Weighted clusters for the spin-1/2 Heisenberg model on the orthorhombic lattice, J = (0.8, 0.4, 1)

Spins 1/2 sit on the infinite orthorhombic lattice (a simple cubic lattice with one coupling for each axis). Its 3D cell has one site (A), and A(1,0,0) is A shifted by (1,0,0) cells. Each cell's three bonds form three symmetry classes:
class 1, J₁ = 0.8: A–A(1,0,0) (making chains)
class 2, J₂ = 0.4: A–A(0,1,0) (making chains)
class 3, J₃ = 1: A–A(0,0,1) (making chains)
H = Σ J Sᵢ·Sⱼ counts each bond once, with ħ = 1. Bound the ground-state energy per site, e.

Bounds are rounded outwards (lower ones down, upper ones up). Unless stated otherwise, gaps and percentages come from the printed numbers.

Let c₁, c₂, c₃ be the means of ⟨S·S⟩ over each class. Then e = 0.8 c₁ + 0.4 c₂ + c₃. Adding angular momenta shows 2c₁ + 2c₃ ≥ −3/2 on a four-arm star (A, A(1,0,0), A(−1,0,0), A(0,0,1), A(0,0,−1)), 2c₂ + 2c₃ ≥ −3/2 on a four-arm star (A, A(0,1,0), A(0,−1,0), A(0,0,1), A(0,0,−1)) and 2c₁ + 2c₂ + 2c₃ ≥ −2 on a six-arm star (A, A(1,0,0), A(−1,0,0), A(0,1,0), A(0,−1,0), A(0,0,1), A(0,0,−1)). Multiplying by 0.3, 0.1 and 0.1 and summing gives e ≥ −0.8000.

Any state bounds e from above. These repeat a unit along the given cell vectors, perhaps with commuting or disjoint gates on top, so that interval arithmetic can evaluate them on the infinite lattice.
optimized unit | repeated by | e ≤
two unentangled spins | (1,1,0) (1,0,1) (0,1,1) | −0.55 + 10⁻⁶
two spins with 6 commuting gates exp(−iθSᶻSᶻ), one a bond, in local axes | (1,1,0) (1,0,1) (0,1,1) | −0.6632
one 14-site cluster | (2,1,−1) (1,−1,2) (1,−2,−1) | −0.6352
one 14-site cluster joined by two 4-site and one 3-site gate | (2,1,−1) (1,−1,2) (1,−2,−1) | −0.6629

For Anderson's cluster bound, spread one cell's total couplings, 0.8 for c₁, 0.4 for c₂ and 1 for c₃, over the matching terms in a cluster, to make an operator W. Averaged over its symmetry copies, ⟨W⟩ = e in the ground state, so e ≥ λ for its lowest eigenvalue λ. The weights can be tuned, and other terms added with weights that cancel over equivalent places, since neither changes that average. These are six of 49 clusters tried with tuned weights, each the best trade-off of bound and simplicity in its size range, except IV, picked as a weaker contrast:
I, A with its six neighbours: A, A(0,0,1), A(0,0,−1), A(0,1,0), A(0,−1,0), A(1,0,0), A(−1,0,0)
II, A with its six neighbours and two further sites: A, A(0,0,1), A(0,0,−1), A(0,1,0), A(0,−1,0), A(1,0,0), A(−1,0,0), A(0,0,2), A(0,0,−2)
III, a class-2 bond with nine of its ten neighbours: A, A(0,1,0), A(−1,0,0), A(−1,1,0), A(1,0,0), A(1,1,0), A(0,0,1), A(0,0,−1), A(0,1,1), A(0,1,−1), A(0,−1,0)
IV, a square with eight of its 16 neighbours: A, A(0,1,0), A(0,1,1), A(0,0,1), A(1,0,0), A(−1,0,0), A(1,1,0), A(−1,1,0), A(1,0,1), A(−1,0,1), A(1,1,1), A(−1,1,1)
V, A with its six neighbours and six further sites: A, A(0,0,1), A(0,0,−1), A(0,1,0), A(0,−1,0), A(1,0,0), A(−1,0,0), A(0,0,2), A(0,0,−2), A(1,0,1), A(1,0,−1), A(−1,0,1), A(−1,0,−1)
VI, A with its six neighbours and eight further sites: A, A(0,0,1), A(0,0,−1), A(0,1,0), A(0,−1,0), A(1,0,0), A(−1,0,0), A(0,0,2), A(0,0,−2), A(1,0,1), A(1,0,−1), A(−1,0,1), A(−1,0,−1), A(2,0,0), A(−2,0,0)

The table has certified lower bounds on e, with the number of free weights in brackets. The gap is from a row's best bound to the best trial state's energy, relative to that energy's magnitude, 0.6632.
cluster | sites | bonds by class | equal weights | tuned weights | added pair terms | added four-site terms | gap | seconds
I | 7 | 2+2+2 | −0.7571 | none free | none free | none free | 14% | <0.1
II | 9 | 2+2+4 | −0.8845 | −0.7548 (1) | −0.7543 (2) | none free | 14% | 0.3
III | 11 | 4+6+4 | −0.8044 | −0.7522 (5) | −0.7510 (13) | −0.7509 (113) | 13% | 4
IV | 12 | 8+6+6 | −0.8967 | −0.8731 (2) | −0.8727 (3) | −0.8724 (27) | 32% | 1
V | 13 | 6+2+8 | −0.8182 | −0.7453 (3) | −0.7404 (9) | −0.7398 (71) | 12% | 3
VI | 15 | 8+2+8 | −0.8069 | −0.7381 (4) | −0.7297 (14) | not run | 10% | 8
On VI, tuned weights close 48% of the gap from −0.8069 and added pair terms 5.8%. The 11 sites of III beat the 12 of IV by 0.1215.

Number the sites of VI from 1 to 15. Each row's terms share its weight evenly.
for | terms | equal weight | mean in a ground state of that W | tuned weight
c₁ | 1–6, 1–7 | 0.2 | −0.195 | 0.59
c₁ | 2–10, 2–12, 3–11, 3–13 | 0.4 | −0.323 | 0.14
c₁ | 6–14, 7–15 | 0.2 | −0.386 | 0.07
c₂ | 1–4, 1–5 | 0.4 | −0.448 | 0.4
c₃ | 1–2, 1–3 | 0.25 | −0.217 | 0.72
c₃ | 2–8, 3–9 | 0.25 | −0.504 | 0.1
c₃ | 6–10, 6–11, 7–12, 7–13 | 0.5 | −0.404 | 0.18
Equal weights let c₃ be −0.504 on 2–8 but −0.217 on the equivalent 1–2. Tuning gives these two terms the weights 0.050 and 0.36, and both means become −0.367 in a mixture of the tuned W's lowest states. For total Sᶻ = 1/2, 3/2, 5/2, 7/2, 9/2, W's lowest levels are −0.7381, −0.7381, −0.7162, −0.6813, −0.6275, and no other sector goes below the least of them. With these rounded weights, interval Cholesky factorization proves W ≥ −0.7382, so e ≥ −0.7382. The table's −0.7381 comes from a separate certificate, with the weights tuned to seven decimals.

That optimum still tells apart operators that the lattice makes equivalent. Added terms equalize the sets (a), (b) and (c) in turn, each the best of up to four tried, using seven of the ten further free weights.
set | added terms | mean just before its turn | weight
(a) | S·S on 1–14, 1–15 | 0.196 | −0.164
(a) | S·S on 6–7 | 0.221 | 0.115
(a) | S·S on 10–12, 11–13 | 0.239 | 0.049
(b) | S·S on 1–10, 1–11, 1–12, 1–13 | 0.220 | −0.598
(b) | S·S on 2–6, 2–7, 3–6, 3–7 | 0.232 | 0.41
(b) | S·S on 8–10, 8–12, 9–11, 9–13 | 0.239 | 0.129
(b) | S·S on 10–14, 11–14, 12–15, 13–15 | 0.242 | 0.059
(c) | S·S on 1–8, 1–9 | 0.209 | −0.244
(c) | S·S on 2–3 | 0.225 | 0.202
(c) | S·S on 10–11, 12–13 | 0.244 | 0.042
The seven earlier weights are now 0.755, 0.031, 0.014, 0.4, 0.955, 0.021, 0.024. With this rounding, W ≥ −0.7304, so e ≥ −0.7304, a gain of 0.0078. With unrounded weights, the three steps bring 35%, 37% and 28% of the gain. The table's −0.7297 comes from a separate certificate, with all 14 free weights tuned to seven decimals.

The best lower bound is the table's entry for VI with added pair terms, whose certificate isn't printed. So −0.7297 ≤ e ≤ −0.6632, which is 0.1132 to 0.1797 below the unentangled state's −0.55. Quantum Monte Carlo on 1000 sites at temperature 1/40 gives an uncertified −0.6790 ± 0.0001, 76% of the way from the lower bound to the upper.
uncertified mean | optimum of cluster VI | best trial state | difference × coefficient in e
c₁ | −0.3186 | −0.2944 | 0.0194
c₂ | −0.2773 | −0.2403 | 0.0148
c₃ | −0.3638 | −0.3316 | 0.0322
The last column adds up to 0.0664, which differs from cluster VI's gap of 0.0665 owing to rounding.

Retuning cluster V, without added terms, at other values of J₂ gives these bounds, beside its uncertified means:
J₂ | e ≥ | c₁ | c₂ | c₃
−0.2 | −0.6820 | −0.35 | 0.19 | −0.37
0 | −0.6502 | −0.35 | −0.001 | −0.37
0.2 | −0.6934 | −0.34 | −0.24 | −0.37
0.6 | −0.8038 | −0.33 | −0.31 | −0.36
0.8 | −0.8674 | −0.32 | −0.33 | −0.35
1.2 | −1.0074 | −0.30 | −0.37 | −0.33
Used as a trial state at another J₂, the original ground state has energy e + (c₂)(J₂ − 0.4), which can't be below that row's bound. Since e ≤ −0.6632, J₂ = 1.2 gives c₂ ≥ (−1.0074 + 0.6632)/0.8 ≥ −0.431 and J₂ = 0 gives c₂ ≤ (−0.6502 + 0.6632)/(−0.4) ≤ −0.032.